Temple's bound by hand for the lowest S level of charges −3, −1, +6 with masses 8, 1, 20

Particles 1, 2 and 3 have charges −3, −1, +6 and masses 8, 1, 20, and move in continuous space. With ħ = 1,
H = p₁²/16 + p₂²/2 + p₃²/40 − 18/r₁ − 6/r₂ + 3/r₁₂,
where r₁ and r₂ are measured from particle 3 and p₃ = −p₁ − p₂.
The S sector has L = 0 and even parity. Its continuum starts at E∞ = −925.71428571…, the 1s energy of the pair (1, 3), whose reduced mass is 40/7. Enclose its lowest level E₁ with a single exponential, relative to the binding energy B = E∞ − E₁.

Bounds are rounded outwards (lower ones down, upper ones up). Gaps and the final percentages come from the printed numbers.

Removing the recoil. Particle 3's kinetic energy and a share of particle 1's attraction form a hydrogenic problem, so p₃²/40 − 5.14/r₁ ≥ −20 × 5.14²/2. That leaves an atom with a fixed centre:
H ≥ H′ = p₁²/16 + p₂²/2 − 12.86/r₁ − 6/r₂ + 3/r₁₂ − 264.196

The next level. Removing the positive term 3/r₁₂ lowers the first levels to −943.7144 (1s1s), −930.2144 (1s2s), −927.7144 (1s3s) and −926.8394 (1s4s). On 1s1s, 1s2s and 1s3s, r₁₂ has the matrix D ≈ [0.25056, −0.092999, −0.040534; −0.092999, 1.0001, −0.30848; −0.040534, −0.30848, 2.2501], and by Cauchy–Schwarz 1/r₁₂ is at least the operator that is D⁻¹ on them and 0 elsewhere (Bazley's projection). Adding 3D⁻¹ to their energies gives [−931.1982, 1.2879, 0.4020; 1.2879, −926.9497, 0.4708; 0.4020, 0.4708, −926.3093], with eigenvalues −931.571, −927.023 and −925.863. 1s4s and the higher states stay put, so, rounding down, E₂ ≥ −927.03. With no level in between, (H − E₁)(H + 927.03) ≥ 0, which is Temple's E₁ ≥ ⟨H⟩ − σ²/(−927.03 − ⟨H⟩) for a state with ⟨H⟩ < −927.03 and variance σ².

An uncorrelated function. Take φ = exp(−102.8r₁ − r₂), with θᵢ the angle at particle i:
Hφ/φ = −925.211 − 0.01/r₁ − 4.95/r₂ + 3/r₁₂ − 5.14 cos θ₃.
Here ⟨1/r₁⟩ = 102.8, ⟨1/r₂⟩ = 1, ⟨1/r₁₂⟩ ≈ 0.999815 and ⟨cos θ₃⟩ = 0, so ⟨H⟩ ≈ −925.211000 − 1.028000 − 4.950000 + 2.999445 = −928.189555, which rounds up to −928.1895. Also ⟨1/r₁₂²⟩ ≈ 1.99706, ⟨1/r₁²⟩ = 21135.68, ⟨1/(r₁r₁₂)⟩ ≈ 102.790, ⟨1/r₂²⟩ = 2, ⟨1/(r₂r₁₂)⟩ ≈ 1.97119, ⟨cos² θ₃⟩ = 1/3 and ⟨cos θ₃/r₁₂⟩ ≈ 0.00944918. The covariances of 1/r₁, 1/r₂, 1/r₁₂ and cos θ₃ are
[10600, 0, 0.00902, 0; 0, 1.00, 0.971, 0; 0.00902, 0.971, 0.997, 0.00945; 0, 0, 0.00945, 0.333].
Weighted by the coefficients in Hφ/φ, the diagonal gives 1.06 + 24.50 + 8.97 + 8.80 and the cross terms −29.13, so σ² ≈ 14.2. Subtracting 14.2/1.1595 gives −940.44 ≤ E₁ ≤ −928.1895.

A correlated function. Take φ = exp(−102.8r₁ − 0.8r₂ − 0.3r₁₂):
Hφ/φ ≈ −925.0726 − 0.01/r₁ − 5.16/r₂ + 3.3375/r₁₂ − 3.855 cos θ₁ − 0.24 cos θ₂ − 4.112 cos θ₃.
Here ⟨1/r₁⟩ ≈ 102.80, ⟨1/r₂⟩ ≈ 1.0999, ⟨1/r₁₂⟩ ≈ 1.0998, ⟨cos θ₁⟩ ≈ 0.0077804, ⟨cos θ₂⟩ ≈ 0.99978 and ⟨cos θ₃⟩ ≈ 0.0029176, so ⟨H⟩ ≈ −925.0726 − 1.0280 − 5.6755 + 3.6706 − 0.0300 − 0.2399 − 0.0120 = −928.3874, which rounds up to −928.387. The covariances of 1/r₁, 1/r₂, 1/r₁₂, cos θ₁, cos θ₂ and cos θ₃ are
[10568, 0.0034202, 0.0091204, −0.26657, 0.011401, −0.099963; 0.0034202, 1.2090, 1.1720, 0.011401, −0.0014226, −4.1516e-6; 0.0091204, 1.1720, 1.2073, −1.1050e-5, −0.0014199, 0.011401; −0.26657, 0.011401, −1.1050e-5, 0.33333, −1.3812e-5, −0.33321; 0.011401, −0.0014226, −0.0014199, −1.3812e-5, 9.1488e-6, −1.3839e-5; −0.099963, −4.1516e-6, 0.011401, −0.33321, −1.3839e-5, 0.33334].
Weighted by the coefficients in Hφ/φ, the diagonal gives 1.06 + 32.19 + 13.45 + 4.95 + 0.0000005 + 5.64 and the cross terms −50.82, so σ² ≈ 6.47. Subtracting 6.47/1.357 gives −933.16 ≤ E₁ ≤ −928.387.

For scale, a separate calculation with 111 Hylleraas terms gives −930.0683 ≤ E₁ ≤ −930.0670, whose upper end gives B ≈ 4.35. These are several choices of exp(−αr₁ − βr₂ + γr₁₂), some tuned on a coarse grid:
choice | α, β, γ | E₁ ≤ | σ² | E₁ ≥ | gap/B
hydrogenic | 720/7, 40/7, 0 | −925.80 | 522 | none, as ⟨H⟩ > −927.03 | –
tuned for ⟨H⟩ at γ = 0 | 102.8, 2.8, 0 | −930.00 | 74.2 | −955.0 | 5.7
tuned for Temple at γ = 0 | 102.8, 1, 0 | −928.1895 | 14.2 | −940.44 | 2.8
tuned for ⟨H⟩ | 102.8, 2.2, −0.7 | −930.06 | 18.48 | −936.16 | 1.4
tuned for Temple | 102.8, 0.8, −0.3 | −928.387 | 6.47 | −933.16 | 1.1
exact cusps | 720/7, 40/7, 8/3 | −928.9816 | 1346.5 | −1619 | 160

One more term, ψ = (1 + t f) exp(−102.8r₁ − 0.8r₂ − 0.3r₁₂), with t chosen for the lower bound:
f | t | E₁ ≤ | σ² | E₁ ≥ | gap/B
(r₁ − r₂)² | 0.017 | −928.30 | 5.38 | −932.54 | 0.97
r₁r₂ | −0.031 | −928.388 | 5.69 | −932.58 | 0.96
r₁ | −0.056 | −928.387 | 5.44 | −932.40 | 0.92
The table leaves out f = r₁₂, r₁₂², r₁r₂ cos θ₃, r₂, r₂² and (r₁₂ − r₂), each of which removes under 3% of the lower bound's error. For f = r₁, in Lehmann's form, E₁ ≥ −927.03 + ‖(H + 927.03)ψ‖²/⟨ψ|H + 927.03|ψ⟩ ≈ −927.03 − (8.309 + 36.69t + 323.6t²)/(1.358 + 0.03003t − 0.08725t²), which at t = −0.056 is at least −932.40.

Measured from −930.0670, that function's upper bound is 39% of B higher and its lower bound 54% lower, against 310% without repulsion. Bazley's small matrix itself gives E₁ ≥ −931.58, which is 35% lower, and so beats every Temple bound from these one- and two-term functions.